Effective mass along ∇z from the ground state's density, in a hexagonal lattice with space group P321

In the infinite continuum, H = −∇² + (∇²√ρ)/√ρ has ground state √ρ, where

ρ = 1 − 0.25 C₁ + 0.3 C₂
C₁ = cos(x − z) + cos(y + z) + cos(x − y + z)
C₂ = [sin(2x − y) − sin(x − 2y) − sin(x + y)] cos z

The coordinates are the phases of the reciprocal basis vectors, in which ∇² = ∂x² + ∂x∂y + ∂y² + 0.5∂z². For small k along ∇z the lowest band is φ|k|². Bound φ = m/m*, which is also a mean-field condensate's superfluid fraction at this density.

Bounds are rounded outwards (lower ones down, upper ones up). Percentages come from the printed numbers.

For periodic u, the state √ρ exp(iκ(z + u)) has energy κ²J, where J = ⟨ρ|∇(z + u)|²⟩ is a mean over the cell. The best u is exact to order κ², so φ = min J/0.5. Subdividing the cell proves 0.14 ≤ ρ ≤ 1.86, so φ ≥ 0.14. By Cauchy–Schwarz, any conserved current also gives a lower bound. A uniform one gives φ ≥ 1/⟨1/ρ⟩ ≥ 0.79, and straight streamlines (Leggett) the mean of each line's harmonic mean, φ ≥ 0.81. At fixed z, ρ averages to 1, so no u(z) improves on φ ≤ 1.

Any u has a residual r = ∇·ρ∇(z + u), and correcting it would lower J by exactly ⟨r (−∇·ρ∇)⁻¹ r⟩. Replacing ρ there by its extremes puts the minimum between J − R/0.14 and J − R/1.86, where R = ⟨r (−∇²)⁻¹ r⟩. These eleven waves are needed, with −∇²f = tf:

wave | t | mean square
f₁ = sin(x − z) − sin(y + z) − sin(x − y + z) | 1.5 | 3/2
f₂ = [sin(2x − y) − sin(x − 2y) − sin(x + y)] sin z | 3.5 | 3/4
f₃ = sin 2z | 2 | 1/2
f₄ = sin(x + 2z) − sin(y − 2z) − sin(x − y − 2z) | 3 | 3/2
f₅ = [cos(2x − y) + cos(x − 2y) + cos(x + y)] sin 2z | 5 | 3/4
f₆ = sin(2x − 2z) − sin(2y + 2z) − sin(2x − 2y + 2z) | 6 | 3/2
f₇ = cos(3x − 2y) − cos(3x − y) − cos(2x − 3y) + cos(2x + y) + cos(x − 3y) − cos(x + 2y) | 7 | 3
f₈ = cos(3x − 2y + 2z) − cos(3x − y − 2z) − cos(2x − 3y + 2z) + cos(2x + y − 2z) + cos(x − 3y − 2z) − cos(x + 2y + 2z) | 9 | 3
f₉ = sin(3x + 2z) − sin(3y − 2z) − sin(3x − 3y − 2z) | 11 | 3/2
f₁₀ = sin(3x − 2z) − sin(3y + 2z) − sin(3x − 3y + 2z) | 11 | 3/2
f₁₁ = [cos(4x − 2y) + cos(2x − 4y) + cos(2x + 2y)] sin 2z | 14 | 3/4

∇z·∇C₁ = 0.5 f₁ and ∇z·∇C₂ = −0.5 f₂. So u = 0 has r = −0.125 f₁ − 0.15 f₂ and R = 0.125²×(3/2)/1.5 + 0.15²×(3/4)/3.5 ≈ 0.02045, giving 0.707 ≤ φ ≤ 0.979, which gains nothing from below. Next vary u in f₁ and f₂.

−∇·(C₁∇f₁) = −(3/2) f₄ + (3/2) f₆
−∇·(C₂∇f₁) = (5/8) f₇ + (7/8) f₈
−∇·(C₁∇f₂) = (9/8) f₇ − (11/8) f₈
−∇·(C₂∇f₂) = (3/4) f₃ − (5/4) f₅ + (11/8) f₉ − (11/8) f₁₀ − (7/4) f₁₁

With coefficients c₁ and c₂, J = 0.5 + 0.375 c₁ + 0.225 c₂ + 2.25 c₁² + 2.625 c₂². Near its minimum, u = −0.083 f₁ − 0.043 f₂ has J ≈ 0.4796 and
r = −0.0005 f₁ + 0.0005 f₂ + 0.009675 f₃ + 0.031125 f₄ − 0.016125 f₅ − 0.031125 f₆ + 0.00346875 f₇ + 0.03656875 f₈ + 0.0177375 f₉ − 0.0177375 f₁₀ − 0.022575 f₁₁.
Then R ≈ 0.00135 (its largest parts being 36% from f₄, 33% from f₈ and 18% from f₆), so 0.939 ≤ φ ≤ 0.958. The best u has the symmetry of ∇z·∇ρ, and all such waves up to a cutoff give:

symmetrized waves in u | J/0.5 ≤ | φ ≥ | φ ≤ | width/(1 − φ) | time
9 with t ≤ 3.5 | 0.959 | 0.944 | 0.958 | 32% | 0.9 ms
21 with t ≤ 7 | 0.9574 | 0.9480 | 0.9567 | 20% | 0.9 ms
47 with t ≤ 11.5 | 0.9561 | 0.9544 | 0.9560 | 3.6% | 1 ms
104 with t ≤ 20 | 0.95584 | 0.95535 | 0.95580 | 1.0% | 6 ms
231 with t ≤ 33.5 | 0.955751 | 0.955691 | 0.955746 | 0.12% | 9 ms
467 with t ≤ 54 | 0.9557398 | 0.9557298 | 0.9557390 | 0.021% | 26 ms

So 1.046310 ≤ m*/m ≤ 1.046321. Second order in ρ − 1 gives 1 − 0.02045/0.5, which is provably too high, by about 7.6% of 1 − φ. Along ∇x, φ lies in [0.9311, 0.9328], so that direction is heavier.

Changing the modulation gives:

ρ | second order | certified φ
1 − 0.125 C₁ + 0.15 C₂ | 0.9898 | [0.9895, 0.9896]
1 + 0.3 C₂ | 0.9904 | [0.9899, 0.9900]
1 − 0.25 C₁ | 0.9688 | [0.9670, 0.9671]